³⁴Cl in the d5/2–s1/2–d3/2 shell model with a surface delta force, spin 1

³⁴Cl is modelled as nine protons and nine neutrons outside an inert ¹⁶O core, in the finite basis of the orbits 0d5/2, 1s1/2 and 0d3/2 at ε = 0, 0.9 and 5.1 MeV. They interact only through the surface delta force −4πA δ(Ω₁₂), with all radial integrals set to 1 and A = 1.5 MeV for pairs of isospin 0 and 1 MeV for isospin 1. Bound E, the lowest of the 777 levels with spin I = 1.

Bounds are rounded outwards (lower ones down, upper ones up). Gaps come from the printed numbers, and each set of other percentages is rounded to sum to 100%, counting any unlisted rest.

Diagonal elements of the interaction V, in MeV:
d5/2–d5/2, J = 0…5: −3.00, −2.44, −0.69, −1.37, −0.29, −2.14
d5/2–s1/2, J = 2, 3: −1.20, −3.00 (T = 0) and −1.20, 0 (T = 1)
d5/2–d3/2, J = 1…4: −5.40, −2.14, −1.11, −2.14 (T = 0) and 0, −0.34, 0, −1.14 (T = 1)
s1/2–s1/2, J = 0, 1: −1.00, −1.50
s1/2–d3/2, J = 1, 2: −3.00, −1.80 (T = 0) and 0, −0.80 (T = 1)
d3/2–d3/2, J = 0…3: −2.00, −1.80, −0.40, −1.80
Between J = 0 pairs in d5/2, s1/2, d3/2, V ≈ [−3.00, −1.73, −2.45; −1.73, −1.00, −1.41; −2.45, −1.41, −2.00].

Average over all determinants of protons (d5/2)⁶ (s1/2)² (d3/2)¹, neutrons (d5/2)⁶ (s1/2)² (d3/2)¹. Pair counts times means of the unrounded V, isospin 0 then 1, are 21·(−1.92857) + 45·(−0.60000) for d5/2–d5/2, 12·(−2.25000) + 36·(−0.50000) for d5/2–s1/2, 6·(−2.25000) + 18·(−0.50000) for d5/2–d3/2, 3·(−1.50000) + 3·(−1.00000) for s1/2–s1/2, 2·(−2.25000) + 6·(−0.50000) for s1/2–d3/2 and (5/8)·(−1.80000) + (3/8)·(−0.66667) for d3/2–d3/2. With Σε = 13.8, this centroid, taken without regard to spin, is −137.57.

H is the sum over 153 pairs of V + (ε₁ + ε₂)/17, whose lowest eigenvalues, with their (J, T), are at least −8.786 (1, 0), −5.795 (0, 1), −5.065 (3, 0), −4.885 (2, 0), −4.767 (1, 0), −3.240 (2, 1), −2.143 (5, 0) and −1.843 (4, 0). So E ≥ 153·(−8.786) ≥ −1344.26. By Yang's bound one pair state holds at most 18·8/(2·24) = 3 pairs, so filling the multiplets gives E ≥ 9·(−8.786) + 9·(−5.795) + 21·(−5.065) + 15·(−4.885) + 9·(−4.767) + 45·(−3.240) + 33·(−2.143) + 12·(−1.843) ≥ −592.41.

Minimizing ⟨H⟩ over two-body density matrices that obey necessary conditions gives a lower bound. Coupled to good angular momentum, the matrix has 63 entries, with ⟨I²⟩ = 2 (which fixes the spin only on average). D, Q and G require ⟨O†O⟩ ≥ 0 for O = aa, a†a† and a†a, and T1 and T2 require ⟨O†O + OO†⟩ ≥ 0 for a†a†a† and a†a†a, in blocks labelled by the rank and isospin of O. Where a row's optimum clearly violates a block not yet imposed, one is named.
conditions | blocks, largest size | E ≥ | gap | violated eigenvalue | time
D | 10, 5 | −969.72 | 8595% | G(0, 1): −16 | 30 ms
DQ | 20, 5 | −203.71 | 591% | G(0, 1): −1.2 | 30 ms
DG | 22, 8 | −162.70 | 163% | Q(2, 1): −0.23 | 50 ms
DQG | 32, 8 | −157.59 | 109% | T2(3/2, 1/2): −0.13 | 50 ms
+T1 | 45, 22 | −157.59 | 109% | T2(3/2, 1/2): −0.13 | 0.1 s
+T2 | 60, 66 | −153.46 | 66% | – | 0.7 s
From above, diagonalization (5,829 states, 2 s) gives −147.14. So −153.46 ≤ E ≤ −147.14 MeV, with the lower bound from the +T2 row, whose own certificate isn't printed. Gaps to that upper bound are shares of 9.57 MeV, the trial state's gain below the centroid.

In the trial state, the DQG certificate's squares make up its gap of 10.45 MeV (G 76%, Q 24%). Of its 12 G blocks, these matter most. Listed, from unrounded values, are the lowest eigenvalue at the DQ optimum, the MeV lost if the block is dropped, its squares' value in the trial state, and the main transitions in its leading square.
block | eigenvalue | loss | value | transitions
(0, 1) | −1.18 | 7.4 | 0.03 | 56% d5/2→d5/2, 32% d3/2→d3/2, 12% s1/2→s1/2
(1, 0) | −0.44 | 6.0 | 1.61 | 45% d3/2→d5/2, 18% s1/2→s1/2, 16% d3/2→d3/2
(1, 1) | −0.32 | 2.4 | 3.72 | 37% d3/2→d5/2, 21% d5/2→d5/2, 19% s1/2→s1/2
(2, 1) | −0.82 | 2.0 | 0.94 | 25% s1/2→d5/2, 23% d3/2→d5/2, 21% d5/2→d5/2
(3, 0) | −0.53 | 0.83 | 0.59 | 45% d3/2→d5/2, 32% d5/2→d5/2, 12% d5/2→d3/2
(2, 0) | −0.81 | 0.55 | 0.81 | 46% s1/2→d5/2, 23% d5/2→s1/2, 21% d3/2→s1/2
(3, 1) | −0.27 | 0.0056 | 0.21 | 44% s1/2→d5/2, 22% d5/2→s1/2, 19% d5/2→d5/2

The orbits' occupations (uncertified), and the number of pairs in the fullest J = 0 isotriplet:
optimum | d5/2 | s1/2 | d3/2 | pairs
DQ | 8.75 | 2.82 | 6.43 | 1.82
DQG | 9.77 | 2.91 | 5.32 | 2.75
+T1 | 9.77 | 2.91 | 5.32 | 2.75
+T2 | 10.21 | 3.19 | 4.60 | 2.71
diagonalization | 10.08 | 3.06 | 4.86 | 2.34

The lowest level of each of these spins, with the same H, has these two lower bounds and upper bound:
I | DQG | +T2 | E ≤
0 | −157.75 | −153.29 | −146.45
1 | −157.59 | −153.46 | −147.14
2 | −156.95 | −152.76 | −145.16
3 | −155.90 | −151.60 | −145.18
4 | −154.47 | −149.98 | −142.20
5 | −152.66 | −147.87 | −142.34
6 | −150.43 | −145.18 | −137.71
These figures can't order I = 0, 2, 3, 4 or 5 against I = 1. Above the I = 1 level, I = 6 lies at 1.96 to 15.75 MeV.